He⁺ at 1.5 bohr from a hard wall, m = 1: finding a lower bound with a short, complete proof

An electron is kept in z > 0 by a hard wall, and is at distance b from a nucleus B of charge 2, fixed on the z axis at z = 1.5. Its distance from B's mirror image A is a. E is the lowest level with angular momentum 1 about the z axis. In atomic units
  H = −∇²/2 + V, with V = −2/b.
A large variational calculation gives a computed E, which guides the searches but is not used in the proofs. The task is to prove a lower bound without a basis set, and to find an upper bound.

The configurations are 0 ≤ a − b ≤ 3 ≤ a + b. Let c = (a² + b² − 9)/(2ab), the cosine of the angle between the directions to A and B. The lowest state is unique and has no nodes beyond those that its symmetry forces, so it is χ times a function of a and b, where χ = x + iy. As ∇²χ = 0, ∇²(χf) = χΔf, where Δf = ∇²f + 2∇χ·∇f/χ. Then
  |∇a|² = 1, |∇b|² = 1, ∇a·∇b = c, Δa = 4/a, Δb = 4/b.

The local energy of φ = χ exp(−S) is
  W = Hφ/φ = V + ΔS/2 − |∇S|²/2.
For any state ψ of this form, integration by parts gives ⟨ψ|H − W|ψ⟩ = ∫|∇ψ − ψ∇φ/φ|²/2 ≥ 0, so E ≥ inf W (Barta's inequality). Here S must be finite inside the region. It may have cusps, but no kink across a surface, which would add a delta function to W. To be checked by hand, the proof must be short, so allow at most 40 terms in the numerator of W minus a constant, as one fraction in a and b. Limits are for ε → 0⁺. Proved bounds are rounded outwards, the window comes from the printed bounds, and its percentage is rounded up.

A beam search adds simple terms to S one at a time, within that limit, with constants sized from the variational calculation. At each step it keeps up to three forms of S, judged by their gap to the computed E and the length of the numerator, and in all it tries about 55. The steps below retrace the start of the winning form, and show in hindsight that all but the last fall short of the final bound. Each new term is compared with others that are picked afterwards, from those that do clearly worse, or from the best few of those that are too long for the search.

Start with S = αb + βa + γ ln(a² − b²), for which
  W = 2β/a + 2(α − 1)/b − 2γa²/(a² − b²)² − 2γb²/(a² − b²)² + 4γabc/(a² − b²)² − (β + 2γa/(a² − b²))²/2 − (α − 2γb/(a² − b²))²/2 − c(α − 2γb/(a² − b²))(β + 2γa/(a² − b²)).
A search over simple configurations finds a few that bound inf W from above.
  At a = 1/ε + 3, b = 1/ε (far away, on the axis), W tends to W₁ = −α²/2 − αβ − β²/2.
  At a = 2, b = 1 (between A and B), W is W₂ = −α²/2 + αβ + 2αγ − β²/2 − 2βγ − 2γ² + 2α + β − 2γ − 2.
  At a = 5, b = 2 (on the axis), W is W₃ = −α²/2 − αβ − 2αγ/7 − β²/2 − 2βγ/7 − 2γ²/49 + α + 2β/5 − 2γ/49 − 1.
So inf W ≤ W₁/5 + 19W₂/100 + 61W₃/100 = −α²/2 − 31αβ/50 + 36αγ/175 − β²/2 − 97βγ/175 − 496γ²/1225 + 99α/100 + 217β/500 − 496γ/1225 − 99/100, which is concave. Whatever the coefficients, that is at most −0.473.

Some candidates for a term δf, with all the coefficients optimized (computed):
  f | terms in the numerator | best δ | inf W
  ln(a² + b²) | 37 | 0.15 | −0.473
  a² | 33 | no gain (meaning under about 1% of what is left to gain)
  ab/(20 + a + b) | 61 | −1.1 | −0.461
  b/(10 + a) | 54 | 7.1 | −0.457
  b²/a² | 34 | 0.19 | −0.483
  a/(a + b) | 35 | −0.47 | −0.491
  ln(a + b) | 23 | 0.60 | −0.427
The winning form has f = ln(a + b), for which Δf = 4/(a(a + b)) + 4/(b(a + b)) − 2(1 + c)/(a + b)², so that S = αb + βa + γ ln(a² − b²) + δ ln(a + b).
The winning form has one more term, (a − b)², which raises inf W to about −0.4098 (computed). But no short proof is found beyond this step, so stop here.
This step's optimum has α ≈ 0.801, β ≈ 0.106, γ ≈ −0.671 and δ ≈ 0.598. To leave room to round the coefficients, aim for E ≥ −0.43. The best bound proved along the way is E ≥ −0.414, with S = 23b/40 + 3a/10 − 37 ln(a² − b²)/40 + 17 ln(a + b)/20 − (a − b)²/40, but its proof is not short enough to check by hand.

Round the coefficients to fractions one at a time, optimizing the rest again. Repeat with larger denominators, and keep the shortest proof found. With S = 4b/5 + a/10 − 33 ln(a² − b²)/50 + 3 ln(a + b)/5,
  ∂S/∂a = 1/10 + 3/(5(a + b)) − 33a/(25(a² − b²)) = −(36a + 30b − 5a² + 5b²)/(50(a² − b²))
  ∂S/∂b = 4/5 + 3/(5(a + b)) + 33b/(25(a² − b²)) = (15a + 18b + 20a² − 20b²)/(25(a² − b²))
  ΔS = 2/(5a) + 16/(5b) + 12/(5a(a + b)) + 12/(5b(a + b)) − 6(1 + c)/(5(a + b)²) + 66a²/(25(a² − b²)²) + 66b²/(25(a² − b²)²) − 132abc/(25(a² − b²)²)
Multiply W + 0.43 by D = 5000ab(a² − b²)², which is positive, one part at a time:
  D(V + 0.43) = −10000a⁵ + 20000a³b² − 10000ab⁴ + 2150a⁵b − 4300a³b³ + 2150ab⁵
  DΔS/2 = 13500a² + 32400ab + 13500b² + 4500a⁴ − 9000a²b² + 4500b⁴ + 8000a⁵ + 1000a⁴b − 16000a³b² − 2000a²b³ + 8000ab⁴ + 1000b⁵
  D|∇S|²/2 = ab(36a + 30b − 5a² + 5b²)² − 2(15a + 18b + 20a² − 20b²)(36a + 30b − 5a² + 5b²)(−9 + a² + b²) + 4ab(15a + 18b + 20a² − 20b²)²
    = 9720a² + 19764ab + 9720b² + 11610a³ + 9180a²b − 11610ab² − 9180b³ − 2880a⁴ + 5760a²b² − 2880b⁴ − 1290a⁵ + 1020a⁴b + 2580a³b² − 2040a²b³ − 1290ab⁴ + 1020b⁵ + 200a⁶ + 1625a⁵b − 200a⁴b² − 3250a³b³ − 200a²b⁴ + 1625ab⁵ + 200b⁶
  N = D(W + 0.43) = 3780a² + 12636ab + 3780b² − 11610a³ − 9180a²b + 11610ab² + 9180b³ + 7380a⁴ − 14760a²b² + 7380b⁴ − 710a⁵ − 20a⁴b + 1420a³b² + 40a²b³ − 710ab⁴ − 20b⁵ − 200a⁶ + 525a⁵b + 200a⁴b² − 1050a³b³ + 200a²b⁴ + 525ab⁵ − 200b⁶
Put a = 3 − 3v/2 + w and b = 3v/2 + w, with 0 ≤ v ≤ 1 and w ≥ 0. Then
  4N = 924858v + 33372w − 3101409v² + 1166400vw − 34236w² + 3032640v³ − 4101840v²w + 479520vw² + 2880w³ − 674325v⁴ + 4043520v³w − 1412640v²w² − 5760vw³ + 18000w⁴ − 899100v⁴w + 1347840v³w² + 2880v²w³ − 36000vw⁴ − 299700v⁴w² + 18000v²w⁴
    = 10(14700v + 19251vw + 304w² + 7600vw²)(2 − 3v)² + 16000w(1 − v)²(1 − w)²(2 + w) + 30000vw²(1 − 2v)²(1 − v²) + 24975v(1 − v)(2 − 3v)²(3 + 4w) + 6v(1 − 2v)²(5500 + 8307w) + 2(1 − v)²(2000v + 686w + 6831vw + 1440w³ + 20v²w² + 1000w⁴ + 12920v³w²) + 4w²(1 − v)⁴(401 + 23104v) + 158v + 1391v² + 215v³ + 1744v⁵w²
In the final forms, every term is a product of squares and of factors that are nonnegative in the allowed ranges, so W ≥ −0.43 everywhere, and E ≥ −0.43.

For an upper bound, try ψ = χP exp(−S), with S = α(a + b) and P equal to (a² − b²) times a polynomial. With the parameters optimized (computed), a constant polynomial gives −0.3922.
For one more term in it, 13 candidates are tried. The best, and a few of those that do clearly worse, would give:
  b: −0.3965
  a: −0.3981
  (a − b)⁴: −0.4012
  a⁴: −0.4036
  a³: −0.4034
Keep a⁴.

Take S = 4(a + b)/5 and P = (288 + a⁴)(a² − b²). By the variational principle E ≤ ⟨WP² + |∇P|²/2⟩/⟨P²⟩, where ⟨X⟩ is the mean of X with weight |χ|² exp(−2S). Here
  W = V + ΔS/2 − |∇S|²/2 = 8/(5a) − 2/(5b) − 16(1 + c)/25
  P² = 82944a⁴ − 165888a²b² + 82944b⁴ + 576a⁸ − 1152a⁶b² + 576a⁴b⁴ + a¹² − 2a¹⁰b² + a⁸b⁴
  |∇P|²/2 = 165888a² + 165888b² − 331776abc + 3456a⁶ − 1152a⁴b² − 4608a⁵bc + 2304a³b³c + 18a¹⁰ − 22a⁸b² + 8a⁶b⁴ − 12a⁹bc + 8a⁷b³c
Put a = 1.5(λ + μ) and b = 1.5(λ − μ). The volume element times |χ|² is proportional to (1 − μ²)(λ² − 1)(λ² − μ²), with μ from 0 to 1 and λ from 1 to ∞. Every integrand is then a polynomial times exp(−kλ), and the integrals Aₙ of λⁿ exp(−kλ) obey Aₙ = A₀ + nAₙ₋₁/k.
With the exact means, ⟨P²⟩ ≈ 14628000 and ⟨WP² + |∇P|²/2⟩ ≈ −5896400, which proves E ≤ −0.4030.

Together, −0.43 ≤ E ≤ −0.4030, a window of 0.027. The continuum for this symmetry starts at 0, so the state is bound, and the window is at most 6.7% of its binding energy.